Frustrating spins 1/2 on a triangulated polyhedron with 9 vertices

All 9 sites have spin s = 1/2. H = Σ J Sᵢ·Sⱼ over 21 bonds:
J = 1 on 1–6, 1–9, 2–4, 2–9, 3–4, 3–6, 4–5, 4–8, 5–6, 6–7, 7–9, 8–9
J = x on 1–2, 1–3, 2–3, 3–5, 4–9, 5–7, 5–8, 6–9, 7–8
As x rises from 0, bound the first point x* at which the ground state's total spin changes.

Bounds are rounded outwards (lower ones down, upper ones up), and the intercepts and slopes of the states' lines are rounded up. Percentages come from the printed bounds.

Write H = A + xB. For x ≤ 0, Lieb–Mattis applies to the sublattices {1,2,3,5,7,8} and {4,6,9}, of spins 6×1/2 = 3 and 3×1/2 = 3/2, so S = 3/2. Let E be the lowest energy with S = 3/2, and F that of the other 4 sectors. Certified diagonalization (<0.1 s) gives, at x = 0:
S | multiplets | energy ≥ | slope ⟨B⟩ ≤
1/2 | 42 | −3.514 | 0.443
3/2 | 48 | −4.388 | 1.990
5/2 | 27 | −2.562 | 2.049
7/2 | 8 | −0.001 | 2.251
9/2 | 1 | 2.999 | 2.251

Split B into solvable pieces, with S(…) summing spins:
  0.5 S(1,2,3)² ≥ 0.5×(1/2)×(3/2) = 0.375; likewise S(5,7,8)²
  S₉·S(4,6) ≥ −(1/2)×(1 + 1) = −1
  S₃·S₅ ≥ −(1/2)×(1/2 + 1) = −0.75
Subtract the squares' s(s+1) terms, 3×0.75 = 2.25. So B ≥ 2×0.375 − 1 − 0.75 − 2.25 = −3.25. By Weyl, F ≥ −3.514 − 3.25x while E's state at x = 0 gives E ≤ −4.387 + 1.99x, so x* ≥ 0.873/5.24 ≥ 0.166.

E and F are concave, so they lie above their chords and below their states' lines ⟨A⟩ + x⟨B⟩. The spin holds while one of E's lines is under F's chords, and has changed once one of F's lines is under E's chords. A coarse scan first finds the spin changed at x = 0.5, so start there.
x = 0.5: E ≥ −3.466 with line −4.266 + 1.604x, and F ≥ −3.565 (S = 1/2) with line −3.3 − 0.527x.
  −4.266 + 1.604x minus F's chord is −0.752 at 0 and 0.101 at 0.5, so x* ≥ 0.5×0.752/0.853 ≥ 0.440.
  −3.3 − 0.527x minus E's chord is 1.088 at 0 and −0.0975 at 0.5, so x* ≤ 0.5×1.088/1.1855 ≤ 0.459.
x = 0.45: E ≥ −3.5476 with line −4.3023 + 1.6776x, and F ≥ −3.5388 (S = 1/2) with line −3.3215 − 0.4826x.
  [0, 0.45] is safe: at worst, at 0.45, −3.547 < −3.539.
  −4.3023 + 1.6776x minus F's chord is −0.00858 at 0.45 and 0.1015 at 0.5, so x* ≥ 0.45 + 0.05×0.00858/0.11008 ≥ 0.4538.
  −3.3215 − 0.4826x minus E's chord is 0.00893 at 0.45 and −0.0968 at 0.5, so x* ≤ 0.45 + 0.05×0.00893/0.10573 ≤ 0.4543.

So 0.4538 ≤ x* ≤ 0.4543. The width is 0.11% of the lower end, and Weyl's bound reached 37% of that end. To first order in x, S = 1/2 would cross at (−3.514 + 4.388)/(1.99 − 0.443) ≈ 0.565. Classical spins start to cant near 0.423. Further diagonalization finds a ground state with S = 1/2 at x = 0.456, 0.5, 1, 1.5, 2, 3, 5 and 10.